Raising a lower bound one Pauli string at a time: one N=O bond of thionitrous acid with its H–S–N–O dihedral at 60°

Thionitrous acid (HNOS, SMILES SN=O), turned about its S–N bond so that the dihedral H–S–N–O is 60° (from 180°). Bond lengths in Å: N–O 1.20. We keep 4 electrons in 4 localized RHF/6-31G* orbitals, and freeze the other 28. Filled in the mean field: 1 = σ(N–O), 2 = π(N–O). Empty: 3 = π*(N–O), 4 = σ*(N–O).

We keep only the states in which each of the orbital pairs (1, 4) and (2, 3) holds one up and one down electron. Each electron is then a qubit, which is 0 in the first orbital of its pair and 1 in the second. Qubits 1 and 2 are the pairs' up electrons, and 3 and 4 their down electrons. Leaving out states can only raise the energy, so a lower bound for these qubits is not one for the whole active space. In Pauli strings, with rounded coefficients in millihartree and without its constant or any very small terms, H is defined as the average of this sum and its image under the exchange of qubits 1 ↔ 3 and 2 ↔ 4:
125 X1 − 1486 Z1 + 100 X2 − 396 Z2 + 215 X1X2 − 48 X1Z2 − 19 Y1Y2 − 13 Z1X2 − 8 Z1Z2 + 198 X1X3 − 18 X1Z3 + 21 Z1Z3 + 291 X1X4 − 59 X1Z4 − 14 Z1X4 + 19 Z1Z4 + 180 X2X4 − 74 X2Z4 + 14 Z2Z4

E₀ is the lowest eigenvalue of this H. Its energy is linear in the moments, the expectation values of Pauli strings. As H is real, we can take the state to be real, so that strings with an odd number of Y's have moment zero. We also average the state over the exchange, so that a string and its image have the same moment. Minimizing ⟨H⟩ over all values of the moments that meet a chosen set of necessary conditions is a semidefinite program, and gives a lower bound (the moment or sum-of-squares hierarchy, or bootstrap).

The conditions that we impose are:
- Box bounds: every moment is within ±1.
- The square O†O has ⟨O†O⟩ ≥ 0 for every real combination O of the operators in a chosen basis, so that their moment matrix ⟨A†B⟩ is positive semidefinite. The basis can hold 1 and any string on one or two qubits, times i if it has an odd number of Y's. Products follow from X² = Y² = Z² = 1, XY = iZ, YZ = iX and ZX = iY. A moment enters the program when it first appears in H or in a condition, so a larger basis can bring new unknowns. So we test a candidate on the known part of its matrix, leaving out the operators whose products with it are new moments.

This H is small enough to diagonalize, so we do that first. To make a trial state, we take the main kets of the exact lowest state, and optimize and round their amplitudes. This trial state, which we don't normalize, gives an upper bound. Its kets give the qubits in order, with Z = 1 on 0 and Z = −1 on 1.
ψ = 50|0000⟩ − 10|0101⟩ − 3|1010⟩ − 3|0110⟩ − 3|1001⟩ + 2|0100⟩ − 2|1100⟩ + 2|0001⟩ − 2|0011⟩ + |1111⟩
Its energy is U ≈ −1908.348, and its correlation energy, counted from its first ket, is 72. By the gap we mean U minus the lower bound, and by a gain or loss a rise or fall of the lower bound. We also use E₀ to judge our progress and decide when to stop.

We start with these operators in the basis:
Basis: 1, X1, Z1, X2, Z2, X3, Z3, X4, Z4
The bound is then −2312.

At each step we look for single operators or small groups that would rule out the current minimizer, and shortlist them, mainly by cheap estimates that use ψ. We try each candidate by solving again, and keep the one that raises the bound most per operator. Those that we show or work through are picked afterwards: the winner, and a sample that favours large gains and violations. Choices are made before rounding, and ties or very near ties are broken arbitrarily. Gains, losses and computed bounds follow from the rounded gaps, so a very small gain or loss shows as zero. Moments, matrix entries, weights and other diagnostics are each rounded from unrounded values, so they can disagree in the last digits, or show as zero when small. Numbers are computed in floating point unless they are called proved. Proved bounds are rounded outwards, and the windows between them come from the printed numbers, as do percentages. By the minimizer we mean the optimal moments, taken near their analytic centre if they aren't unique.

The dual solution is a certificate: it writes ⟨H⟩ as the bound plus nonnegative terms, such as weighted squares. A term's slack is its value in ψ, so the slacks add up to the gap and show where the bound, or ψ, falls short. In a tight certificate, an operator's square can therefore have a large weight only if the operator nearly annihilates ψ. A certificate's split into squares isn't unique, so squares that we quote in different places can come from different splits.

Step 1. The gap is 404. We try 51 candidates, and show 11.
(a) The minimizer has ⟨X1X2⟩ = 1.00 (−0.05 in ψ; coefficient 215 in ⟨H⟩, counting every term with this moment), ⟨Y1Y2⟩ = 1 (0.11 in ψ; coefficient −19 in ⟨H⟩) and ⟨Z1Z2⟩ = 1.00. For O = X3 − X4 − iZ3Y4,
⟨O†O⟩ = 3 − 2⟨X1X2⟩ − 2⟨Y1Y2⟩ − 2⟨Z1Z2⟩ = 3.00 − 2.00 − 2.00 − 2.00 = −3.00, against 1.1 in ψ.
Adding iZ3Y4 gains 176.
(b) The minimizer has ⟨X1X3⟩ = −1.00 (−0.11 in ψ; coefficient 198 in ⟨H⟩) and ⟨Z1⟩ = 1.00. For O = X1 + 0.7 iY1 + 0.7 X3,
⟨O†O⟩ = 1.98 − 1.4⟨Z1⟩ + 1.4⟨X1X3⟩ = 1.98 − 1.40 − 1.40 = −0.82, against 0.45 in ψ.
Adding iY1 gains 257.
Gains from other candidates: iY1 and iY2 → 395; iY3 → 257; X1Z2 → 68; X1Z4 → 68; X2Z4 → 104; Y2Y4 and Z2Z4 → 105; iZ2Y4 → 50; X3X4 → 75; iY3Z4 → 182.
We keep iY1. To see why iY1 and X1 go together, note that iY1|0000⟩ = −X1|0000⟩. So this ket of ψ is annihilated by iY1 + X1. Its square averages to 0.035 in ψ, against 1.0 for iY1 alone. The new certificate has iY1 in the square of X1 + 0.99 iY1 + 0.19 X4 + 0.14 X3 + …, with weight 704.

Step 2. The gap is 146.5. We try 51 candidates, and show 7.
Terms with most slack, taking at most one from each block: the square of X4 + 0.98 X2 + 0.27 X1 + 0.39 + … with weight 80 has 96.
(a) The minimizer has ⟨Y1Y2⟩ = 1 (0.11 in ψ; coefficient −19 in ⟨H⟩), ⟨X1X2⟩ = 0.07 and ⟨Z1Z2⟩ = 0.99. For O = iZ1Y2 − 0.7 X1 + 0.7 X2,
⟨O†O⟩ = 1.98 − 1.4⟨Y1Y2⟩ − 1.4⟨Z1Z2⟩ − 0.98⟨X1X2⟩ = 1.98 − 1.40 − 1.39 − 0.07 = −0.88, against 0.62 in ψ.
Adding iZ1Y2 gains 109.1.
(b) The minimizer has ⟨Z2⟩ = 1.00. For O = iY2 − 0.7 iY1 + 0.7 X2,
⟨O†O⟩ = 1.98 − 1.4⟨Y1Y2⟩ − 1.4⟨Z2⟩ = 1.98 − 1.40 − 1.40 = −0.82, against 0.56 in ψ.
Adding iY2 gains 137.9.
Gains from other candidates: iY4 → 120.7; iY1Z2 → 19.1; iZ1Y4 → 85.4; iY2X4 → 114.0; Z2Z4 → 3.0.
We keep iY2. Note that iY2|0000⟩ = −X2|0000⟩. So this ket of ψ is annihilated by iY2 + X2. Its square averages to 0.18 in ψ, against 1.0 for iY2 alone. The new certificate has iY2 in the square of X2 + 0.9 iY2 + 0.43 X4 − 0.06 iY1 + …, with weight 181, and its cross terms with iY2 supply all of the coefficient −19 of ⟨Y1Y2⟩ in ⟨H⟩.

Step 3. The gap is 8.63. We try 51 candidates, and show 12.
Terms with most slack: the square of X2 + 0.83 iY2 + 0.78 X1 + 0.84 + … with weight 73 has 4.6.
The minimizer has ⟨Z2Z4⟩ = 0.59 (0.97 in ψ), ⟨Z2⟩ = 0.89 and ⟨X2X4⟩ = −0.42. For O = Z2 + Z4 − 0.7 X2X4 − 1.9,
⟨O†O⟩ = 6.1 + 2⟨Z2Z4⟩ − 7.6⟨Z2⟩ + 2.66⟨X2X4⟩ = 6.10 + 1.18 − 6.76 − 1.12 = −0.60, against 0.15 in ψ.
Adding X2X4 would bring in the new moments ⟨X1X2X4⟩ and ⟨Z1X2X4⟩. It gains 4.52.
Gains from other candidates: X1Z2 and iY1Z2 → 2.35; X1Z3 → 1.32; Z1Z3 → 1.45; Z1Z4 → 2.28; X2Z3 → 0.73; iY2Z3 → 1.69; Z2Z3 → 2.28; X2Z4 → 4.39; iY2X4 → 1.55; Z2Z4 → 2.51; iX3Y4 → 0.48.
We keep X2X4.

In tables, O combines the new operators, and perhaps some already in the basis, so that its square has a negative average at the minimizer.

Step 4. The gap is 4.11. We try 51 candidates, and show 7.
The minimizer has ⟨Z1Z4⟩ = 0.848 (0.91 in ψ), ⟨Z1⟩ = 0.980 and ⟨Z2⟩ = 0.910. For O = Z2 + Z3 − Z2Z3 − 1,
⟨O†O⟩ = 4 + 4⟨Z1Z4⟩ − 4⟨Z1⟩ − 4⟨Z2⟩ = 4.000 + 3.392 − 3.920 − 3.640 = −0.168, against 0.061 in ψ.
Adding Z2Z3 would bring in 4 new moments. It gains 0.74.
Other candidates:
add | O | ⟨O†O⟩ | in ψ | gain
iX1Y2 | Z1 + 0.86 Z3 + 0.1 iX1Y2 − 1.8 | −0.0066 | 0.075 | 0.27
iY1Z2 | X1 + 0.9 iY1 − 0.37 iY2 − 0.3 X2 + 0.12 iY1Z2 + 0.09 X3 | −0.00083 | 0.0040 | 0.30
iY1Z3 | iY1 + 0.6 X1 − 0.4 iY1Z3 + 0.1 X4 + 0.05 X2 | −0.0041 | 0.020 | 0.21
Z1Z3 | Z1 + Z3 − Z1Z3 − 1 | −0.15 | 0.061 | 0.74
Z1Z4 | Z1 + Z4 − Z1Z4 − 1 | −0.17 | 0.061 | 0.74
X2Z3 | X2 + 0.5 iY2 − 0.5 X2Z3 + 0.2 X4 + 0.1 X3 | −0.012 | 0.017 | 1.19
We keep X2Z3. The new certificate has X2Z3 in the square of X2 + 0.83 iY2 + 0.35 X4 − 0.1 X2Z3 + …, with weight 161.

Step 5. The gap is 2.918. We try 50 candidates, and show 11.
Terms with most slack: the square of X1 + 0.91 iY1 + 0.87 X2 + 0.66 iY2 + … with weight 213 has 1.3.
The minimizer has ⟨Z1Z3⟩ = 0.929 (0.98 in ψ), ⟨Z1⟩ = 0.9812 and ⟨X1X3⟩ = −0.121. For O = X1 + 0.5 iY1 − 0.5 X1Z3 + 0.1 X3,
⟨O†O⟩ = 1.51 − 2⟨Z1⟩ + 0.2⟨X1X3⟩ + 0.5⟨Z1Z3⟩ = 1.5100 − 1.9624 − 0.0242 + 0.4645 = −0.0121, against 0.013 in ψ.
Adding X1Z3 would bring in 4 new moments. It gains 0.612.
Gains from other candidates: iY3 and Z1X3 → 1.088; X1X2 and iX1Y2 → 0.401; X1Z2 and iY1Z2 → 0.473; iZ1Y2 → 0.509; Z1Z2 → 0.177; Z1Z3 → 0.429; Z2Z3 → 0.006; X2Z4 → 0.047; Z3X4 → 0.055; Z3Z4 → 0.190.
We keep X1Z3. The new certificate has X1Z3 in the square of X1 + 0.81 iY1 − 0.22 iY2 − 0.2 X1Z3 + …, with weight 52.

Step 6. The gap is 2.306. We try 46 candidates, and show 10.
(a) The minimizer has ⟨Z1X2X4⟩ = −0.463 (−0.37 in ψ; coefficient 0 in ⟨H⟩) and ⟨Z2⟩ = 0.910. For O = X2Z3 + 0.9 iY2Z3 + 0.5 X4,
⟨O†O⟩ = 2.06 − 1.8⟨Z2⟩ + ⟨Z1X2X4⟩ = 2.060 − 1.638 − 0.463 = −0.041, against 0.048 in ψ.
Adding iY2Z3 would bring in the new moments ⟨Y1Y4⟩, ⟨Y1Y2Z3⟩ and ⟨Z1X2Z4⟩. It gains 0.242.
(b) The minimizer has ⟨Z1⟩ = 0.98 and ⟨X2X4⟩ = −0.38. For O = X2 + Z1X4 + 0.9 iY2 − 0.5 X4,
⟨O†O⟩ = 3.06 + 2⟨Z1X2X4⟩ − 1.8⟨Z2⟩ − ⟨X2X4⟩ − ⟨Z1⟩ = 3.060 − 0.926 − 1.638 + 0.380 − 0.980 = −0.104, against 0.061 in ψ.
Adding Z1X4 would bring in the new moment ⟨Z1X2Z3X4⟩. It gains 0.457.
Gains from other candidates: iY3 → 0.447; iY1Z2 → 0.279; Z1X2, iZ1Y2 and Z1X4 → 0.825; iZ1Y3 → 0.157; iZ1Y4 and X2Z4 → 0.271; Z1Z4 → 0.211; iX2Y4 → 0.276; Z3X4 → 0.312.
We keep Z1X4.

Step 7. The gap is 1.849. We try 48 candidates, and show 5.
Terms with most slack: the square of X2 + 0.79 iY2 + 0.69 X1 + 0.6 iY1 + … with weight 215 has 1.15.
add | O | ⟨O†O⟩ | in ψ | gain
iY1Z2 | X2 + 0.9 iY2 + 0.39 X4 + 0.12 X3 − 0.1 iY1Z2 − 0.07 Z2 | −0.0010 | 0.0033 | 0.125
iY1Z3 | X1Z3 + 0.65 iY1Z3 + 0.3 iY1 + 0.15 X4 − 0.15 X2X4 + 0.1 X2 | −0.0066 | 0.030 | 0.022
iX2Y4 | X1Z3 − iX2Y4 − 0.9 X1 − 0.9 X2X4 − 0.4 Z4 | −0.20 | 0.079 | 0.060
iY2X4 | X1Z3 − iY2X4 − 0.9 X1 − 0.9 X2X4 − 0.4 Z2 | −0.20 | 0.079 | 0.050
Z3X4 | iY1 + 0.98 X1 + 0.35 Z1X4 − 0.2 Z3X4 + 0.13 X3 + 0.1 X2Z3 | −0.00062 | 0.0013 | 0.094
We keep iY1Z2.

Step 8. The gap is 1.724. We try 49 candidates, and show 9.
The minimizer has ⟨Y1Y2Z3⟩ = 0.152 (0.09 in ψ; coefficient 0 in ⟨H⟩), ⟨Z1⟩ = 0.983, ⟨Y1Y2⟩ = 0.099 and ⟨Z1Z3⟩ = 0.976. For O = iZ1Y2 − 0.9 iY2 − 0.9 X1Z3 − 0.8 iY1,
⟨O†O⟩ = 3.26 − 1.8⟨Z1⟩ − 1.8⟨Y1Y2Z3⟩ + 1.44⟨Y1Y2⟩ − 1.44⟨Z1Z3⟩ = 3.260 − 1.769 − 0.274 + 0.143 − 1.405 = −0.045, against 0.071 in ψ.
Adding iZ1Y2 gains 0.232.
Gains from other candidates: X1Z2 → 0.190; Z1X2 → 0.159; Z1Z2 → 0.067; iY1X4 → 0.010; iX2Y4 → 0.046; iY2X4 → 0.036; X3Z4 → 0.018; Y3Y4 → 0.015.
We keep iZ1Y2. The new certificate has iZ1Y2 in the square of X1 + iY1 − 0.14 iZ1Y2 − 0.13 X2 + …, with weight 349.

Step 9. The gap is 1.492. We try 46 candidates, and show 6.
add | O | ⟨O†O⟩ | in ψ | gain
X1Z2 | X1Z2 + iY1Z2 + 0.6 Z1 − 0.6 Z3 − 0.4 X2Z3 − 0.3 iY2 | −0.030 | 0.038 | 0.136
Z1X2 | X1Z3 + 0.9 iY1 − 0.9 iZ1Y2 − 0.82 Z1X2 − 0.2 Z1X4 − 0.1 X2X4 | −0.014 | 0.053 | 0.134
X1X4, iX1Y4, iY1X4 | X1X4 + 0.9 X2 − 0.9 X2Z3 + 0.8 iY1X4 + 0.2 iX1Y4 | −0.11 | 0.062 | 0.114
iX2Y4 | X1Z3 − X2X4 − iX2Y4 − 0.9 X1 − 0.4 Z4 | −0.14 | 0.087 | 0.051
X2Z4 | X2 + iY2 + X2Z3 − 0.9 X2Z4 + 0.8 Z1X4 − 0.1 Z2 | −0.026 | 0.038 | 0.126
iX3Y4, Y3Y4 | iX3Y4 − Y3Y4 − 0.7 X4 + 0.7 Z1X4 + 0.4 Z1 − 0.3 Z4 | −0.036 | 0.040 | 0.206
We keep X1Z2. Note that X1Z2|0000⟩ = −iY1Z2|0000⟩. So this ket of ψ is annihilated by X1Z2 + iY1Z2. Its square averages to 0.035 in ψ, against 1.0 for X1Z2 alone. The new certificate has X1Z2 in the square of iY1Z2 + 0.91 X1Z2 − 0.62 X2 − 0.56 iY2 + …, with weight 14.

Step 10. The gap is 1.356. We try 49 candidates, and show 7.
Terms with most slack: the square of X2 + 0.89 iY2 + 0.66 X1 + 0.61 iY1 + … with weight 192 has 0.75.
add | O | ⟨O†O⟩ | in ψ | gain
iY4, Z2X4 | X4 + 0.6 iY4 + 0.4 X2Z3 − 0.3 Z2X4 + 0.1 X1Z2 − 0.06 Z4 | −0.0061 | 0.0093 | 0.496
X1X3, iY1X3 | X1Z2 + iY1Z2 + X1X3 + iY1X3 | −0.073 | 0.070 | 0.089
Z1Z4 | X1 − X1Z3 + 0.8 Z4 − 0.8 Z1Z4 + 0.1 X3 | −0.013 | 0.045 | 0.014
iX2Y4 | X1Z3 − iX2Y4 − 0.9 X1 − 0.9 X2X4 − 0.4 Z4 | −0.040 | 0.079 | 0.033
X2Z4 | X2 + 0.8 iY2 − 0.7 X2Z4 + 0.6 Z1X4 + 0.6 X2Z3 − 0.1 Z2 | −0.0079 | 0.023 | 0.199
X3Z4 | X2 + 0.9 iY2 + 0.4 X4 + 0.13 X3Z4 − 0.1 iY1Z2 − 0.07 Z2 | −0.0029 | 0.0019 | 0.435
Z3Z4 | X1 + Z4 − X1Z3 − Z3Z4 | −0.073 | 0.070 | 0.021
We keep X3Z4. The new certificate has X3Z4 in the square of X2 + 0.8 iY2 + 0.37 X4 + 0.11 X3Z4 + …, with weight 128.

Step 11. The gap is 0.921. We try 45 candidates, and show 4.
add | O | ⟨O†O⟩ | in ψ | gain
iX2Y4 | X1 − X1Z3 + iX2Y4 + 0.9 X2X4 + 0.4 Z4 | −0.038 | 0.071 | 0.015
X2Z4 | X2 + 0.6 iY2 + 0.4 X4 − 0.35 X2Z4 + 0.1 X3Z4 + 0.08 X1Z2 | −0.0029 | 0.011 | 0.213
Z3X4 | X1 + iY1 + 0.55 X4 − 0.46 Z3X4 + 0.15 X3Z4 − 0.1 iZ1Y2 | −0.0021 | 0.0033 | 0.027
Z3Z4 | X1 + Z4 − X1Z3 − Z3Z4 | −0.059 | 0.070 | 0.023
We keep X2Z4.

With 11 operators added, the bound is −1909.056 and the gap is 0.708. We stop here, because little is left to gain in this way.

Putting every allowed operator into the basis would leave a gap of 0.545.

To see which of the first 10 choices still matter, we take each out of the final basis in turn:
operators | gain when added | loss if removed now
iY1 | 257 | 15.84
iY2 | 137.9 | 1.968
X2X4 | 4.52 | 0.148
X2Z3 | 1.19 | 0.591
X1Z3 | 0.612 | 0.782
Z1X4 | 0.457 | 0.297
iY1Z2 | 0.125 | 0.820
iZ1Y2 | 0.232 | 0.122
X1Z2 | 0.136 | 0.633
X3Z4 | 0.435 | 0.449

The sum-of-squares certificate for the conditions that we chose, rounded to rational numbers and verified in exact arithmetic, proves E₀ ≥ −1909.056. These are some of its main squares:
weight | operator | slack
706 | X1 + 0.94 iY1 + 0.22 iY2 + 0.21 X2 + … | 0.42
208 | X2 + 0.76 iY2 − 0.36 iY1Z2 + 0.36 X4 + … | 0.20
27 | iY1Z2 + 0.96 X1Z2 − 0.24 iZ1Y2 − 0.22 X2Z3 + … | 0.07
0.86 | iY1 + 0.87 iZ1Y2 − 0.82 iY2 − 0.67 Z4 + … | 0.01
0.56 | X2Z4 − 0.55 X2Z3 − 0.53 Z3 − 0.46 Z1X4 + … | 0.01
Note that X1|0000⟩ = −iY1|0000⟩. So this ket of ψ is annihilated by X1 + iY1. Its square averages to 0.035 in ψ, against 1.0 for X1 alone.

With the trial state, we have proved −1909.056 ≤ E₀ ≤ −1908.347, a window of 0.709, or 1.0% of ψ's correlation energy. Our earlier diagonalization gave E₀ ≈ −1908.893, so the lower bound is off by 0.163 and the upper by 0.546.